(s + p)⊗t₁ᵤ pseudo-Jahn–Teller model with a state-dependent frequency: lowest level of a sector

A level |s⟩ (σz = −1) and three degenerate levels |i⟩ (σz = +1) are mixed by three degenerate vibrations aᵢ. Their number of quanta, N = Σaᵢ†aᵢ, has no cut-off, and in units of one quantum
H = N + 0.1σz − 0.5σzN + 0.6Σᵢ(|s⟩⟨i| + |i⟩⟨s|)(aᵢ + aᵢ†).
Enclose the lowest energy E among the states that H connects to |s⟩ with no quanta.

Bounds are rounded outwards (lower ones down, upper ones up). Gaps, misses and percentage errors come from the printed numbers.

Rotations and reflections leave one state for each N: (Σaᵢ†²)ʲ on the starting state for N = 2j, and Σaᵢ†|i⟩⟨s| on that for N = 2j+1. Raising an |s⟩ state gives Σaᵢaᵢ† = N + 3 as the squared norm, and lowering it gives N. In this chain d(n) = ⟨n|H|n⟩ and β(n) = ⟨n−1|H|n⟩², counting sites from 0.
d(2j) = 2j − 0.1 + 0.5(2j) = 3j − 0.1, β(2j) = 0.36(2j).
d(2j+1) = (2j+1) + 0.1 − 0.5(2j+1) = j + 0.6, β(2j+1) = 0.36(2j+3).
Thus d = −0.1, 0.6, 2.9, 1.6, 5.9, 2.6, 8.9, 3.6, … and β = 0, 1.08, 0.72, 1.8, 1.44, 2.52, 2.16, 3.24, ….

For any weight q > 0, a link can lower the energy by at most qψ(n)² + (β/q)ψ(n−1)², by a completed square. So H ≥ diag R, with R(n) = d(n) − q(n) − β(n+1)/q(n+1) and q(0) = 0. The weights q(2j) = 2j and q(2j+1) = 0.4(2j+3) give
R(2j) = 3j − 0.1 − 2j − 0.9 = j − 1,
R(2j+1) = j + 0.6 − 0.4(2j+3) − 0.36 = 0.2j − 0.96.
So R = −1, −0.96, 0, −0.76, 1, … and E ≥ R(0) = −1.

Now keep sites 0 to 5 exact. For the tail, q(2j) = 1.25(2j) and q(2j+1) = 0.4(2j+3) give
R(2j) = 3j − 0.1 − 1.25(2j) − 0.9 = 0.5j − 1,
R(2j+1) = j + 0.6 − 0.4(2j+3) − 0.288 = 0.2j − 0.888.
Beyond site 5, R(n) ≥ R(7) = −0.288 ≥ x = −0.934, so there the pivots of H − x, eliminated inwards by p(n) = d(n) − x − β(n+1)/p(n+1), are at least q(n). From q(6) = 7.5, rounding down:
p(5): 3.534 − 2.16/7.5 → 3.246
p(4): 6.834 − 2.52/3.246 → 6.057
p(3): 2.534 − 1.44/6.057 → 2.296
p(2): 3.834 − 1.8/2.296 → 3.05
p(1): 1.534 − 0.72/3.05 → 1.297
p(0): 0.834 − 1.08/1.297 → 0.001
All are positive, so E ≥ −0.934. The state ψ = (50, −40, 11, −7, 1, −1) has Σψ² = 4272 and Σdψ² = −250 + 960 + 350.9 + 78.4 + 5.9 + 2.6 = 1147.8, and the links subtract 2(2000√1.08 + 440√0.72 + 77√1.8 + 7√1.44 + 1√2.52) ≥ 5130.2, so ⟨H⟩ ≤ (1147.8 − 5130.2)/4272 ≤ −0.932.

The coupling lowers the level by S = d(0) − E ≈ 0.833. Each row is a separate certificate, whose pivots keep more digits than the worked ones.
last site kept | lower (pivots) | upper (chain cut there) | gap/S | time
1 | −0.96 | −0.84 | 0.14 | 3 ms
2 | −0.937 | −0.914 | 0.028 | 3 ms
3 | −0.9334 | −0.9307 | 0.0032 | 3 ms
5 | −0.932880 | −0.932855 | 3.0e-5 | 3 ms
6 | −0.9328755 | −0.9328734 | 2.5e-6 | 4 ms
8 | −0.9328750622 | −0.9328750551 | 8.5e-9 | 4 ms

The bound −1 misses by 8.1% of S, of which 71% is ⟨R⟩ − R(0) and 29% the dropped squares. Uncertified, ⟨N⟩ ≈ 0.466 and ⟨σz⟩ ≈ −0.229.

Second-order perturbation theory about site 0 gives −0.1 − 1.08/0.7 ≈ −1.6429, which is too low by 85% of S. Fourth order adds (1.08/0.7²)(1.08/0.7 − 0.72/3) ≈ 2.8716, and the sum, 1.2287, is too high by 259% of S.

With the couplings scaled by λ, new round weights, and the miss and S taken from each row's upper bound:
λ | bound from the least R | E | its miss/S
0.25 | −0.19000 | [−0.18738, −0.18737] | 3.0%
0.5 | −0.4000 | [−0.3900, −0.3899] | 3.5%
1.5 | −1.720 | [−1.586, −1.585] | 9.1%
2 | −2.980 | [−2.350, −2.349] | 28%
3 | −6.58 | [−4.33, −4.32] | 54%